Rydberg blockade on a king's graph with vacancies (25 atoms), at detuning Δ = 4

25 atoms sit on a square grid of spacing 1 (dots are empty):
  .  1  .  2  3  4
  5  6  7  8  9 10
 11 12 13 14 15 16
 17 18 19  . 20 21
 22  . 23  . 24 25
A radius of 1.6 blockades 64 pairs. No such pair may be doubly excited. In units of half the Rabi frequency, H = −Σ σˣᵢ − Δk on the allowed configurations, where k counts excited atoms and Δ = 4. Bound the lowest energy E₀.

Bounds, including those on Hψ/ψ, ⟨k⟩ and the cliques' levels, are rounded outwards (lower ones down, upper ones up). Widths come from the printed bounds.

Keeping the blockade only inside the cliques {1}, {2}, {3,4}, {5,6,11,12}, {7,8,13,14}, {9,10,15,16}, {17,18,22}, {19,23}, {20,21,24,25} enlarges the space, which can only lower the energy. Each clique is then a superatom whose drive grows as √size, with lowest level −(4 + √(16 + 4×4))/2 > −4.829, −(4 + √(16 + 4×3))/2 > −4.646, −(4 + √(16 + 4×2))/2 > −4.45 and −(4 + √(16 + 4×1))/2 > −4.237, so E₀ ≥ −4×4.829 − 4.646 − 2×4.45 − 2×4.237 = −41.336.

Off-diagonal elements are ≤ 0, so E₀ ≥ min Hψ/ψ for any ψ > 0 (Barta). The N(k) configurations with k excitations leave at most F(k) atoms free to be excited. Take ψ = 1.55ᵏ. Then Hψ/ψ (last column) is lowest for an excited set that leaves the most free:
k | N | such a set | its free atoms | F | −k/1.55 − 4k − 1.55F ≥
0 | 1 | {} | {1…25} | 25 | −38.75
1 | 25 | {22} | {1…16,19,20,21,23,24,25} | 22 | −38.75
2 | 236 | {22,23} | {1…16,20,21,24,25} | 20 | −40.3
3 | 1081 | {1,11,22} | {2,3,4,8,9,10,13,14,15,16,19,20,21,23,24,25} | 16 | −38.74
4 | 2593 | {1,11,22,23} | {2,3,4,8,9,10,13,14,15,16,20,21,24,25} | 14 | −40.29
5 | 3301 | {1,11,13,22,23} | {2,3,4,9,10,15,16,20,21,24,25} | 11 | −40.28
6 | 2196 | {1,2,4,11,22,23} | {13,14,15,16,20,21,24,25} | 8 | −40.28
7 | 731 | {1,2,4,11,13,22,23} | {15,16,20,21,24,25} | 6 | −41.82
8 | 118 | {1,2,4,11,13,15,22,23} | {24,25} | 2 | −40.27
9 | 8 | {1,2,4,11,13,15,22,23,24} | {} | 0 | −41.81
So this ψ gives E₀ ≥ −41.82. From above, ψ = 6.5ᵏ weights the rows by N×42.25ᵏ, mostly k = 7 (3.6%), k = 8 (24.9%) and k = 9 (71.2%). The unrounded weights give ⟨k⟩ ≥ 8.670, so E₀ ≤ −(4 + 2/6.5)⟨k⟩ ≤ −37.34.

Now let ψ be any function of k. Barta gives E₀ ≥ −41.03 if every ratio r(k) = ψ(k+1)/ψ(k) has F(k)r(k) ≤ 41.03 − 4k − k/r(k−1). Rounding each down:
  r(0) = 41.03/25 → 1.641
  r(1) = (41.03 − 4 − 1/1.641)/22 → 1.655
  r(2) = (41.03 − 8 − 2/1.655)/20 → 1.591
  r(3) = (41.03 − 12 − 3/1.591)/16 → 1.696
  r(4) = (41.03 − 16 − 4/1.696)/14 → 1.619
  r(5) = (41.03 − 20 − 5/1.619)/11 → 1.631
  r(6) = (41.03 − 24 − 6/1.631)/8 → 1.668
  r(7) = (41.03 − 28 − 7/1.668)/6 → 1.472
  r(8) = (41.03 − 32 − 8/1.472)/2 → 1.797
and finally 41.03 − 36 − 9/1.797 ≈ 0.022 ≥ 0. This is a tridiagonal eigenproblem with squared off-diagonals (k+1)F(k) = 25, 44, 60, 64, 70, 66, 56, 48, 18. Rayleigh's upper bound replaces F(k) by its mean (k+1)N(k+1)/N(k), giving 25, 2²×236/25 ≈ 37.8, 3²×1081/236 ≈ 41.2, 4²×2593/1081 ≈ 38.4, 5²×3301/2593 ≈ 31.8, 6²×2196/3301 ≈ 23.9, 7²×731/2196 ≈ 16.3, 8²×118/731 ≈ 10.3, 9²×8/118 ≈ 5.49.

Barta's and Rayleigh's bounds, each optimized separately, with parameters counted after symmetry and widths relative to the 2.7011 that driving provably gains below −36:
  ψ(k), from the two tridiagonal eigenvalues (9 parameters): [−41.0227, −37.3533], 136%
  a factor per excited atom (24 parameters, 0.6 s): [−39.2913, −38.6545], 24%
  × a function of k (32 parameters, 0.7 s): [−39.0741, −38.6547], 16%
  × a factor per free atom (52 parameters, 8 s): [−38.7446, −38.6959], 1.8%
  eigenvector (all 10,290 configurations): [−38.7012, −38.7011]

Eigenvectors also give E₀ ≥ −36.6072 at Δ = 3.75 and −40.8107 at 4.25. By concavity in Δ, the ground state's ⟨k⟩ lies between 4(38.7011 − 36.6072) = 8.3756 and 4(40.8107 − 38.7011) = 8.4384. So a measurement finds one of the 8 maximum independent sets with probability ≥ ⟨k⟩ − 8 ≥ 0.3756 (numerically 0.54).